A correlation in the two-species Widom–Rowlinson gas on the stacked honeycomb lattice

The infinite stacked honeycomb lattice has sites A and B in each cell (x,y,z). The bonds are A–A(0,0,1), A–B, A–B(−1,0,0), A–B(0,−1,0), B–B(0,0,1) and their translates, where a bare letter means cell 0. Each site is empty (0, with n = 0) or holds a particle a or b (n = 1). cᵢⱼ is 1 for two particles of different species and otherwise 0. The Boltzmann weight has a factor (1 − cᵢⱼ) for each bond and (1/4)^nᵢ for each site. Bound ⟨nᵢnⱼ⟩ on sites A and B(0,0,−1), averaged over the lattice's symmetries, in any periodic Gibbs state.

Bounds are rounded outwards (lower ones down, upper ones up), and the gaps between them come from the printed numbers.

Averaging over lattice symmetries and permuting the species keeps a state Gibbs. In a Gibbs state any finite set of free sites has Boltzmann probabilities given its boundary (the Dobrushin–Lanford–Ruelle equations), but the boundary's distribution is unknown. So any quantity's average lies between its least and greatest conditional mean, and terms that average to zero by symmetry may be added to it first. The tables give these conditional means, with one boundary state for each distinct row of means, and in each ⟨X⟩ is the wanted average. Boundary states that break an exclusion, or leave the free sites no allowed state, cannot occur and are left out.

Let site 0 = A be free, with the boundary 1 = A(0,0,1), 2 = A(0,0,−1), 3 = B, 4 = B(−1,0,0), 5 = B(0,−1,0). Take X = (n₁n₃ + n₁n₄ + n₁n₅ + n₂n₃ + n₂n₄ + n₂n₅)/6, Y = n₀ and V = (n₁ + n₂)/2. By symmetry ⟨Y⟩ = ⟨V⟩.
boundary | odds 0:a:b | X | Y | V | X + (15/17)(Y − V)
00000 | 4:1:1 | 0 | 1/3 | 0 | 5/17
0000a | 4:1:0 | 0 | 1/5 | 0 | 0.176
000ab | 1:0:0 | 0 | 0 | 0 | 0
0a000 | 4:1:0 | 0 | 1/5 | 1/2 | −0.265
0a00a | 4:1:0 | 1/6 | 1/5 | 1/2 | −0.098
0a00b | 1:0:0 | 1/6 | 0 | 1/2 | −0.275
0a0aa | 4:1:0 | 1/3 | 1/5 | 1/2 | 0.069
0a0ab | 1:0:0 | 1/3 | 0 | 1/2 | −0.108
0aaaa | 4:1:0 | 1/2 | 1/5 | 1/2 | 0.235
0aaab | 1:0:0 | 1/2 | 0 | 1/2 | 0.059
aa000 | 4:1:0 | 0 | 1/5 | 1 | −0.706
aa00a | 4:1:0 | 1/3 | 1/5 | 1 | −0.373
aa00b | 1:0:0 | 1/3 | 0 | 1 | −0.549
aa0aa | 4:1:0 | 2/3 | 1/5 | 1 | −0.039
aa0ab | 1:0:0 | 2/3 | 0 | 1 | −0.216
aaaaa | 4:1:0 | 1 | 1/5 | 1 | 5/17
aaaab | 1:0:0 | 1 | 0 | 1 | 0.118
ab000 | 1:0:0 | 0 | 0 | 1 | −0.882
X is least at 00000, 0000a and four other rows, so ⟨X⟩ ≥ 0. X + (15/17)(Y − V) is greatest at 00000 and aaaaa, so ⟨X⟩ ≤ 5/17.

Using every such identity gives a linear program for the boundary states' probabilities. Each row below adds one set of free sites, which replaces any that it contains. Gaps are relative to |⟨nᵢnⱼ⟩|, which is 0.049 at the Monte Carlo estimate.
region added | unknowns | ⟨nᵢnⱼ⟩ ≥ | ⟨nᵢnⱼ⟩ ≤ | gap | time
each single site | 32 | 0.000 | 0.295 | 602% | 0.02 s
A, A(0,0,1) | 205 | 0.014 | 0.073 | 120% | 0.08 s
B(−1,0,0), A | 552 | 0.020 | 0.065 | 92% | 0.3 s

In row 1, the range is [0.000, 1.000] from one region and its own symmetries alone, [0.000, 0.295] with identities between single sites and the same with those between pairs. The largest shifts, in total variation, that each neighbour alone can cause in a site's distribution sum to as much as 5×1/5 = 1.00, so Dobrushin's criterion does not apply. With the weight (1/4)^(nᵢ) changed to w^(nᵢ), row 1 gives [0.000, 0.155] at w = 1/10, [0.000, 0.226] at w = 1/6, [0.000, 0.384] at w = 2/5 and [0.000, 0.467] at w = 3/5.